Density-matrix bounds for H₂CNF as the C–N bond stretches, (6e, 6o)

The model geometry is planar Cs, with these bond lengths in Å: C–N 1.27; N–F 1.38; C–H1 1.09; C–H2 1.09. Angles: F–N–C 110°, H1–C–N 116°, H2–C–N 123°. Dihedral: H1–C–N–F 180°. From there C–N is set to r = 1.1, 1.27, 1.5, 1.8, 2.2, 2.5 and 3.2 Å, the pieces moving rigidly. At each point H is the Coulomb Hamiltonian of 6 electrons in the 6 natural orbitals of a ¹A′ CASSCF/cc-pVDZ solution, with 9 inner orbitals (8 a′, 1 a″) kept full. This finite model is defined by its integrals in double precision, and its lower bounds say nothing about the continuum.

Orbitals at 1.27 Å (Cs labels; main atomic weights):
1 (a′): σ(C–N); N 2p 53%, C 2p 31%
2 (a′): σ(N–F); F 2p 64%, N 2p 33%
3 (a″): π(C–N); N 2p 54%, C 2p 45%
4 (a″): π*(C–N); C 2p 53%, N 2p 43%
5 (a′): σ*(N–F); N 2p 48%, F 2p 30%
6 (a′): σ*(C–N); C 2p 29%, N 2p 28%, C 2s 23%

E(r) is H's lowest singlet eigenvalue, in millihartree (mEh) from −192.830 hartree. The correlation energy will mean its depth below the restricted Hartree–Fock solution of H that is reached from Φ, the closed-shell determinant of these orbitals with most weight in that state. How do the lower bounds hold up along this path, and do MP2 or coupled cluster fall below them?

Energy bounds are rounded outwards (lower ones down, upper ones up), and MP2, CCSD and CCSD(T) energies towards E. The bounds' gaps, and the percentages that follow, come from the printed numbers.

⟨H⟩ is linear in the one- and two-electron density matrices (the moments), so its minimum under conditions that every state obeys is a lower bound, here certified in interval arithmetic. The minimizing moments are called the optimum. With annihilators a, occupations n = a†a and their total N, ⟨B†B⟩ ≥ 0 for any linear combination B of monomials aa (D), a†a† (Q) or a†a (G). For aaa (T1) or a†aa (T2), the three-electron terms cancel in ⟨B†B + BB†⟩ ≥ 0. The moments are spin-invariant, and obey the sum rules ⟨X(N − 6)⟩ = ⟨XS_z⟩ = 0 for X = 1 or a†a.

Full CI gives the trial state Ψ (¹A′), which is numerically exact, so the gaps below are the lower bounds' own slack.
r | natural occupations | weight of Φ | correlation energy | E ≤
1.1 Å | 1.99 1.96 1.96 0.04 0.04 0.01 | 0.95 | 90.7 | −44.232
1.27 Å | 1.98 1.96 1.93 0.07 0.04 0.02 | 0.93 | 110 | −109.489
1.5 Å | 1.96 1.95 1.85 0.15 0.05 0.04 | 0.89 | 141 | −75.735
1.8 Å | 1.95 1.90 1.69 0.30 0.10 0.05 | 0.79 | 190 | 3.881
2.2 Å | 1.95 1.69 1.37 0.63 0.31 0.05 | 0.56 | 204 | 70.398
2.5 Å | 1.95 1.46 1.17 0.83 0.54 0.05 | 0.39 | 195 | 87.930
3.2 Å | 1.95 1.15 1.03 0.97 0.85 0.05 | 0.23 | 196 | 95.691

Lower bounds, with each gap as a share of the correlation energy:
r | DQ | DQG | DQG+T1 | DQG+T1+T2
1.1 Å | −285 (265%) | −48.49 (4.7%) | −45.326 (1.2%) | −44.367 (0.15%)
1.27 Å | −423 (285%) | −115.12 (5.1%) | −111.271 (1.6%) | −109.753 (0.24%)
1.5 Å | −494 (297%) | −83.83 (5.7%) | −78.73 (2.1%) | −76.327 (0.42%)
1.8 Å | −557 (295%) | −7.76 (6.1%) | −0.30 (2.2%) | 2.639 (0.65%)
2.2 Å | −657 (357%) | 60.73 (4.7%) | 67.19 (1.6%) | 69.173 (0.60%)
2.5 Å | −727 (418%) | 79.85 (4.1%) | 86.393 (0.79%) | 87.401 (0.27%)
3.2 Å | −841 (478%) | 92.60 (1.6%) | 95.344 (0.18%) | 95.641 (0.026%)
mean seconds | 0.02 | 0.04 | 0.08 | 0.4

Next is the DQG optimum, uncertified. An eigenvalue is the least value of a condition's mean square over B with coefficients of norm 1 (– if above −10⁻⁵).
r | DQG gap | largest difference from Ψ's occupations | T1 eigenvalue | T2 eigenvalue | gap closed by T1
1.1 Å | 4.258 | 0.0044 | −0.0038 | −0.0056 | 74%
1.27 Å | 5.631 | 0.0077 | −0.0051 | −0.0078 | 68%
1.5 Å | 8.095 | 0.014 | −0.0064 | −0.011 | 63%
1.8 Å | 11.641 | 0.010 | −0.013 | −0.022 | 64%
2.2 Å | 9.668 | 0.0076 | −0.027 | −0.045 | 67%
2.5 Å | 8.08 | 0.042 | −0.049 | −0.082 | 81%
3.2 Å | 3.091 | 0.047 | −0.064 | −0.11 | 89%

At 1.27 Å, Ψ has the leading weights |222000⟩ 0.933, |220200⟩ 0.030, |202020⟩ 0.018 (digits are occupations of that point's natural orbitals, in order). The DQG optimum violates T2, for example on orbitals 2 [σ(N–F)], 3 [π(C–N)], 4 [π*(C–N)] and 5 [σ*(N–F)]. Take B₁ = a†₅↓a₄↑a₂↓ and B₂ = a†₅↓a₅↑a₃↓ (braces are anticommutators).
rounded mean of | Ψ | DQG
{B₁†, B₁} = n₂↓n₄↑(1−n₅↓) + (1−n₂↓)(1−n₄↑)n₅↓ = n₅↓ + n₂↓n₄↑ − n₂↓n₅↓ − n₄↑n₅↓ | 0.0546 | 0.0543
{B₂†, B₂} = n₃↓n₅↑(1−n₅↓) + (1−n₃↓)(1−n₅↑)n₅↓ | 0.0016 | −0.0002
{B₁†, B₂} = [(1−n₅↓) + n₅↓]a†₂↓a†₄↑a₅↑a₃↓ = a†₂↓a†₄↑a₅↑a₃↓ | −0.0052 | −0.0109
The last column's −0.0002 for B₂ is already impossible, and the cross term makes it worse. For B = B₁ + 4B₂, ⟨B†B + BB†⟩ = 0.0543 − 16×0.0002 − 8×0.0109 = −0.0361, against 0.0386 in Ψ. Alone, this 2×2 block gives E ≥ −115.00, closing 2.1% of the gap.

That optimum also violates T1, for example on orbitals 2 [σ(N–F)], 3 [π(C–N)], 4 [π*(C–N)] and 5 [σ*(N–F)]. Take B₁ = a₅↓a₅↑a₃↑ and B₂ = a₅↑a₄↓a₂↑.
rounded mean of | Ψ | DQG
{B₁†, B₁} = n₃↑n₅↑n₅↓ + (1−n₃↑)(1−n₅↑)(1−n₅↓) = 1 − n₃↑ − n₅↑ − n₅↓ + n₃↑n₅↑ + n₃↑n₅↓ + n₅↑n₅↓ | 0.0542 | 0.0568
{B₂†, B₂} = n₂↑n₄↓n₅↑ + (1−n₂↑)(1−n₄↓)(1−n₅↑) | 0.0011 | 0.0002
{B₁†, B₂} = −[n₅↑ + (1−n₅↑)]a†₃↑a†₅↓a₄↓a₂↑ = −a†₃↑a†₅↓a₄↓a₂↑ | 0.0052 | 0.0109
In the last column the cross term's size exceeds the Cauchy–Schwarz limit √(0.0568×0.0002) = 0.0034. For B = B₁ − 4B₂, ⟨B†B + BB†⟩ = 0.0568 + 16×0.0002 − 8×0.0109 = −0.0272, against 0.0302 in Ψ. Alone, this 2×2 block gives E ≥ −115.01, closing 2.0% of the gap.

At 1.8 Å, where the DQG gap is largest in mEh, Ψ has the leading weights |222000⟩ 0.789, |220200⟩ 0.122, |211110⟩ 0.031. The DQG optimum violates T2, for example on orbitals 3 [π(C–N)], 4 [π*(C–N)] and 5 [σ*(C–N)]. Take B₁ = a†₅↑a₄↑a₃↑ and B₂ = a†₅↓a₄↑a₃↓.
rounded mean of | Ψ | DQG
{B₁†, B₁} = n₃↑n₄↑(1−n₅↑) + (1−n₃↑)(1−n₄↑)n₅↑ = n₅↑ + n₃↑n₄↑ − n₃↑n₅↑ − n₄↑n₅↑ | 0.012 | 0.008
{B₂†, B₂} = n₃↓n₄↑(1−n₅↓) + (1−n₃↓)(1−n₄↑)n₅↓ | 0.003 | −0.002
{B₁†, B₂} = −[n₄↑ + (1−n₄↑)]a†₃↑a†₅↓a₅↑a₃↓ = −a†₃↑a†₅↓a₅↑a₃↓ | −0.004 | −0.008
The last column's −0.002 for B₂ is already impossible, and the cross term makes it worse. For B = B₁ + B₂, ⟨B†B + BB†⟩ = 0.008 − 0.002 − 2×0.008 = −0.010, against 0.007 in Ψ. Alone, this 2×2 block gives E ≥ −7.27, closing 4.2% of the gap.

That optimum also violates T1, for example on orbitals 3 [π(C–N)], 4 [π*(C–N)] and 5 [σ*(C–N)]. Take B₁ = a₅↓a₄↑a₃↑ and B₂ = a₅↑a₄↑a₃↓.
rounded mean of | Ψ | DQG
{B₁†, B₁} = n₃↑n₄↑n₅↓ + (1−n₃↑)(1−n₄↑)(1−n₅↓) = 1 − n₃↑ − n₄↑ − n₅↓ + n₃↑n₄↑ + n₃↑n₅↓ + n₄↑n₅↓ | 0.011 | 0.008
{B₂†, B₂} = n₃↓n₄↑n₅↑ + (1−n₃↓)(1−n₄↑)(1−n₅↑) | 0.002 | −0.001
{B₁†, B₂} = [n₄↑ + (1−n₄↑)]a†₃↑a†₅↓a₅↑a₃↓ = a†₃↑a†₅↓a₅↑a₃↓ | 0.004 | 0.008
The last column's −0.001 for B₂ is already impossible, and the cross term makes it worse. For B = B₁ − B₂, ⟨B†B + BB†⟩ = 0.008 − 0.001 − 2×0.008 = −0.009, against 0.005 in Ψ. Alone, this 2×2 block gives E ≥ −7.54, closing 1.9% of the gap.

At 3.2 Å, Ψ has the leading weights |222000⟩ 0.234, |211110⟩ 0.232, |220200⟩ 0.212. The DQG optimum violates T1, for example on orbitals 2 [σ(C–N)], 3 [π(C–N)], 4 [π*(C–N)] and 5 [σ*(C–N)]. Take B₁ = a₄↑a₂↓a₂↑ and B₂ = a₅↑a₃↓a₂↑.
rounded mean of | Ψ | DQG
{B₁†, B₁} = n₂↑n₂↓n₄↑ + (1−n₂↑)(1−n₂↓)(1−n₄↑) = 1 − n₂↑ − n₂↓ − n₄↑ + n₂↑n₂↓ + n₂↑n₄↑ + n₂↓n₄↑ | 0.375 | 0.491
{B₂†, B₂} = n₂↑n₃↓n₅↑ + (1−n₂↑)(1−n₃↓)(1−n₅↑) | 0.159 | 0.014
{B₁†, B₂} = [n₂↑ + (1−n₂↑)]a†₂↓a†₄↑a₅↑a₃↓ = a†₂↓a†₄↑a₅↑a₃↓ | −0.243 | −0.173
In the last column the cross term's size exceeds the Cauchy–Schwarz limit √(0.491×0.014) = 0.083. For B = B₁ + 2B₂, ⟨B†B + BB†⟩ = 0.491 + 4×0.014 − 4×0.173 = −0.145, against 0.039 in Ψ. Alone, this 2×2 block, the better of two tried, gives E ≥ 92.81, closing 6.8% of the gap.

MP2, CCSD (iterated from the CISD amplitudes) and CCSD(T) are floating-point values for the same H, on the restricted Hartree–Fock solution that Φ relaxes to. A value below a lower bound is marked with the first rung that shows it. A – means that the method was not run, the reference being too poor, or did not converge. Unmarked values lie above E.
r | HOMO–LUMO gap (hartree) | MP2 | CCSD | CCSD(T)
1.1 Å | 0.93 | −23.8 | −43.88 | −44.084
1.27 Å | 0.73 | −85.8 | −108.88 | −109.15
1.5 Å | 0.55 | −48.2 | −74.29 | −74.70
1.8 Å | 0.41 | 40.6 | 8.6 | 5.32
2.2 Å | 0.41 | 234.2 | 86.3 | 5.2 < DQG
2.5 Å | 0.45 | 253.1 | – | –
3.2 Å | 0.45 | 264.6 | – | –
CCSD(T) is below this H's exact energy at 2.2 Å, by at least 69.173 − 5.2 = 63.973 mEh (31% of the correlation energy).

One point's lower bound and another's upper bound enclose E(3.2 Å) − E(1.27 Å), which the trial energies put at 205.18.
conditions | at least | at most | width over that
DQG | 92.60 − (−109.489) = 202.089 | 95.691 − (−115.12) = 210.811 | 4.3%
DQG+T1 | 95.344 − (−109.489) = 204.833 | 95.691 − (−111.271) = 206.962 | 1.0%
DQG+T1+T2 | 95.641 − (−109.489) = 205.13 | 95.691 − (−109.753) = 205.444 | 0.15%
DQG proves that 1.27 Å is the lowest of these points in this orbital space, whereas DQ cannot rule out 1.1 Å, 1.5 Å, 1.8 Å, 2.2 Å, 2.5 Å or 3.2 Å.